⁹¹Mo in the p1/2–g9/2 shell model with a Gaussian force, spin 5/2

⁹¹Mo is modelled as four protons and eleven neutrons outside an inert ⁷⁶Sr core, in the finite basis of the orbits 1p1/2 and 0g9/2 at ε = 0 and 0.9 MeV. They interact only through the force v exp(−r₁₂²/(0.8 b)²), for oscillator orbitals of length b, with v = −40, −40, 8 and 8 MeV in triplet-even, singlet-even, triplet-odd and singlet-odd states. Bound E, the lowest of the 36 levels with spin I = 5/2 and either parity.

After allowing for any numerical error, bounds are rounded outwards (lower ones down, upper ones up). Gaps come from the printed numbers.

Diagonal elements of the interaction V, in MeV:
p1/2–p1/2, J = 0, 1: −0.69, −1.08
p1/2–g9/2, J = 4, 5: −0.86, −0.53 (T = 0) and 0.08, −0.39 (T = 1)
g9/2–g9/2, J = 0…9: −1.48, −0.76, −0.50, −0.51, −0.24, −0.42, −0.14, −0.53, −0.08, −1.35
Between J = 0 pairs in p1/2, g9/2, V ≈ [−0.69, −0.55; −0.55, −1.48].

Average over all determinants of protons (p1/2)² (g9/2)², neutrons (p1/2)² (g9/2)⁹. Pair counts times means of the unrounded V, isospin 0 then 1, are 3·(−1.078) + 3·(−0.686) for p1/2–p1/2, 11·(−0.680) + 33·(−0.177) for p1/2–g9/2 and 9.9·(−0.803) + 45.1·(−0.206) for g9/2–g9/2. With Σε = 9.9, this centroid, taken without regard to spin, is −25.95.

H is the sum over 105 pairs of V + (ε₁ + ε₂)/14, whose lowest eigenvalues, with their (J, T), are at least −1.663 (0⁺, 1), −1.233 (1⁺, 0), −1.224 (9⁺, 0) and −0.793 (4⁻, 0). So E ≥ 105·(−1.663) ≥ −174.62. By Sasaki's bound one pair state holds at most (15 − 1)/2 = 7 pairs, so filling the multiplets gives E ≥ 21·(−1.663) + 21·(−1.233) + 63·(−1.224) ≥ −137.93.

Minimizing ⟨H⟩ over two-body density matrices that obey necessary conditions gives a lower bound. Coupled to good angular momentum, the matrix has 18 entries, with ⟨I²⟩ = 35/4 (which fixes the spin only on average) and ⟨T²⟩ ≥ 63/4. D, Q and G require ⟨O†O⟩ ≥ 0 for O = aa, a†a† and a†a, and T1 and T2 require ⟨O†O + OO†⟩ ≥ 0 for a†a†a† and a†a†a, in blocks labelled by the rank, parity and isospin of O. Where a row's optimum clearly violates a block not yet imposed, one is named. The last row gives up isospin averaging, to fix exactly Z = 4 valence protons.
conditions | blocks, largest size | E ≥ | gap | violated eigenvalue | time
D | 14, 2 | −137.89 | 15027% | G(1⁺, 0): −28 | 10 ms
DQ | 28, 2 | −54.64 | 3777% | G(1⁺, 0): −3.5 | 20 ms
DG | 38, 2 | −32.20 | 745% | Q(1⁺, 0): −0.15 | 30 ms
DQG | 52, 2 | −30.69 | 541% | T2(7/2⁺, 1/2): −0.20 | 40 ms
+T1 | 93, 5 | −30.64 | 534% | T2(11/2⁺, 1/2): −0.16 | 70 ms
+T2 | 140, 16 | −28.88 | 296% | – | 0.2 s
+sharp Z | 156, 32 | −27.69 | 135% | – | 0.4 s
From above, diagonalization in the better parity sector (202 states, 0.2 s) gives −26.69. So −27.69 ≤ E ≤ −26.69 MeV, with the lower bound from the +sharp Z row, whose own certificate isn't printed. Gaps to that upper bound are shares of 0.74 MeV, the trial state's gain below the centroid.

In the trial state, the DQG certificate's squares make up its gap of 4.00 MeV (G 51%, Q 49%). Of its 24 G blocks, these matter most. Listed, from unrounded values, are the lowest eigenvalue at the DQ optimum, the MeV lost if the block is dropped, its squares' value in the trial state, and the main transitions in its leading square.
block | eigenvalue | loss | value | transitions
(9⁺, 0) | −0.85 | 0.53 | 0.90 | 100% g9/2→g9/2
(1⁺, 0) | −3.50 | 0.49 | 0.06 | 61% g9/2→g9/2, 39% p1/2→p1/2
(5⁻, 0) | −1.77 | 0.36 | 0.20 | 88% g9/2→p1/2, 12% p1/2→g9/2
(5⁺, 0) | −1.11 | 0.097 | 0.57 | 100% g9/2→g9/2
(1⁺, 1) | −0.83 | 0.020 | 0.17 | 70% p1/2→p1/2, 30% g9/2→g9/2
(7⁺, 0) | −0.87 | 0.012 | 0.14 | 100% g9/2→g9/2

The orbits' occupations (uncertified), and the number of pairs in the fullest J = 0 isotriplet:
optimum | p1/2 | g9/2 | pairs
DQ | 2.00 | 13.00 | 20.56
DQG | 3.73 | 11.27 | 3.16
+T1 | 3.56 | 11.44 | 3.23
+T2 | 3.68 | 11.32 | 3.00
diagonalization | 3.90 | 11.10 | 2.91

With ⟨H⟩ ≤ −26.69 added, the last rung proves that the lowest state has, on average, 2.26 to 4.00 nucleons in p1/2 and 10.99 to 12.74 in g9/2.